A ring of 19 squares around 2/5 of a flux quantum

· · · · A ·
B C D E F G
H I ○ J K ·
L M N O P Q
· R S · · ·

A flux f = 2/5 threads the hole ○, and the lettered unit squares are field-free, with Neumann walls. Bound the lowest eigenvalue λ₁ of the continuum magnetic Laplacian.

Bounds, including those on the difference between two levels, are rounded outwards (lower ones down, upper ones up). Gaps and that difference come from the printed bounds.

For an upper bound, let ψ have constant modulus, and let its phase change only across the strips from the hole to the outside: D of length 1; HI, JK and NS of length 2. They add like resistors, to Σ1/length = 5/2, so λ₁ ≤ (4π/5)²/(19×5/2) ≤ 0.133.

From below, split ψ into its means on the squares and a remainder, which costs at least π². That gives 1/λ₁ ≤ 1/a + 1/π², where a is the lowest level of the squares' graph Laplacian, with the phase 4π/5 on MN and RS. Less 0.0479, that matrix has these Gaussian pivots:

square | neighbours | diagonal | pivot
A | F | 0.9521 | 0.952
B | C H | 1.9521 | 1.952
C | B D I | 2.9521 | 2.440
D | C E | 1.9521 | 1.542
E | D F J | 2.9521 | 2.304
F | A E G K | 3.9521 | 2.468
G | F | 0.9521 | 0.547
H | B I L | 2.9521 | 2.293
I | C H M | 2.9521 | 1.672
J | E K O | 2.9521 | 2.360
K | F J P | 2.9521 | 1.501
L | H M | 1.9521 | 1.316
M | I L N R | 3.9521 | 1.953
N | M O S | 2.9521 | 2.440
O | J N P | 2.9521 | 1.946
P | K O Q | 2.9521 | 1.305
Q | P | 0.9521 | 0.186
R | M S | 1.9521 | 1.279
S | N R | 1.9521 | 0.00036

All 19 are positive, so a > 0.0479 and λ₁ ≥ 0.0476. On Crouzeix–Raviart triangles of diameter h:

h | edges | Liu's bound | linear Ritz | gap/Ritz | time
1 | 128 | 0.0519 | 0.0667 | 22% | 10 ms
1/2 | 484 | 0.0558 | 0.0618 | 9.7% | 20 ms
1/4 | 1880 | 0.0574 | 0.0599 | 4.2% | 40 ms
1/8 | 7408 | 0.05818 | 0.05912 | 1.6% | 0.2 s

Given Liu's bound on a higher level, Lehmann–Goerisch with quartic elements encloses two.

f | graph bound | given | λ₁ | λ₂ | strips' bound
1/12 | 0.00223 | λ₃ ≥ 0.482 | 0.002793 to 0.002794 | 0.2157 to 0.2158 | π²/1710 ≤ 0.00578
1/6 | 0.00888 | λ₃ ≥ 0.489 | 0.01106 to 0.01107 | 0.2005 to 0.2006 | 2π²/855 ≤ 0.0231
1/4 | 0.0196 | λ₃ ≥ 0.499 | 0.02445 to 0.02446 | 0.1783 to 0.1784 | π²/190 ≤ 0.0520
1/3 | 0.0340 | λ₃ ≥ 0.509 | 0.04226 to 0.04227 | 0.1524 to 0.1525 | 8π²/855 ≤ 0.0924
2/5 | 0.0476 | λ₃ ≥ 0.515 | 0.05864 to 0.05865 | 0.1313 to 0.1314 | 32π²/2375 ≤ 0.133
5/12 | 0.0511 | λ₃ ≥ 0.516 | 0.06277 to 0.06278 | 0.1263 to 0.1264 | 5π²/342 ≤ 0.145
1/2 | 0.0634 | λ₃ ≥ 0.519 | 0.07665 to 0.07666 | 0.1105 to 0.1106 | 2π²/95 ≤ 0.208

At f = 1/2 they avoid crossing by 0.0338 to 0.0340, and the lower quartic state has these probabilities, in percent and uncertified:

   ·    ·    ·    ·  9.5    ·
 0.5  0.1  1.3  5.4  8.7 10.2
 1.2  1.0    ○  6.9  8.8    ·
 2.1  2.9  4.9  7.3  9.3 10.7
   ·  4.2  5.0    ·    ·    ·